Proving the ground-state spin of a seven-site cluster with 14 bonds as a hopping varies

The seven sites have one orbital each, and the 14 bonds are 1–2–…–7, 1–6, 1–7, 2–5, 2–7, 3–5, 3–7, 4–6 and 4–7. The Hamiltonian is H = −t Σ hᵢⱼ + U Σ nᵢ↑nᵢ↓, where hᵢⱼ = Σσ (c†ᵢσ cⱼσ + h.c.) hops along a bond. Here t = −1 and U = 12, so energies are in units of |t|.

Let H(λ) be this Hamiltonian with the hopping on 2–7 and 6–7 multiplied by λ. E(S) is the finite model's lowest energy with six electrons and total spin S. Which spin is lowest at each point of 1 ≤ λ ≤ 2?

Lower bounds are rounded down, intervals where the spin is proved are rounded inwards, and those that contain a crossing outwards. Percentages come from the printed intervals.

Values on a grid prove nothing in between, but each E is a minimum of functions linear in λ, and so is concave. It therefore lies above the chord through any two lower bounds, between their points, and below the straight line ⟨H(λ)⟩ of any one trial state, whose slope is that state's hopping energy on the scaled bonds per unit λ. The lower bounds below come from verified Cholesky factorizations (the numbers of multiplets are 490 for S = 0 and 588 for S = 1; 0.8 s in all), and the lines from the lowest state at each point, rounded upwards.

λ | E(0) ≥ | line above E(0) | E(1) ≥ | line above E(1) | other spins ≥
1 | −4.6363 | −4.3094 − 0.3268λ | −4.5145 | −3.9414 − 0.5729λ | −4.2729
1.27 | −4.7434 | −4.1464 − 0.47λ | −4.7377 | −3.3168 − 1.1187λ | −4.5127
1.3 | −4.7578 | −4.1242 − 0.4872λ | −4.7721 | −3.2458 − 1.1739λ | −4.5445
1.5 | −4.9240 | −2.5534 − 1.5803λ | −5.0351 | −2.888 − 1.4313λ | −4.7735
2 | −5.7908 | −2.0619 − 1.8643λ | −5.8491 | −2.2631 − 1.7929λ | −5.4771

The lines above E(1) from λ = 1.5 and 2 meet at λ ≈ 1.72815, at a height of −5.3615. The nearest rival chord, under E(0), is at −5.3195 there and clears both ends too, so S = 1 on that whole interval. Between λ = 1.27 and 1.3, the chord under E(1) minus the line −4.1464 − 0.47λ above E(0) goes from 0.0056 to −0.0147, which gives S = 0 from 1.27 up to 1.2782. Between λ = 1.5 and 1.3, the chord under E(0) minus the line −2.888 − 1.4313λ above E(1) goes from 0.11095 to −0.00911, which gives S = 1 from 1.5 down to 1.316. The points were chosen one at a time, each near the middle of a long stretch that was still open. Using every interval's chords and the lines from its two ends, they decide this much:

point added | proved | share of the range left open
1 and 2 | S = 0 on (1, 1.12); S = 1 on (1.91, 2) | 79%
1.5 | S = 0 on (1, 1.17); S = 1 on (1.38, 2) | 21%
1.3 | S = 0 on (1, 1.26); S = 1 on (1.282, 2) | 2.2%
1.27 | S = 0 on (1, 1.2782); S = 1 on (1.2792, 2) | 0.10%

The singlet and the triplet cross somewhere in 1.2782 ≤ λ ≤ 1.2792. At λ = 1.27 their lines' slopes are −0.47 and −1.1187, so raising λ favours the triplet.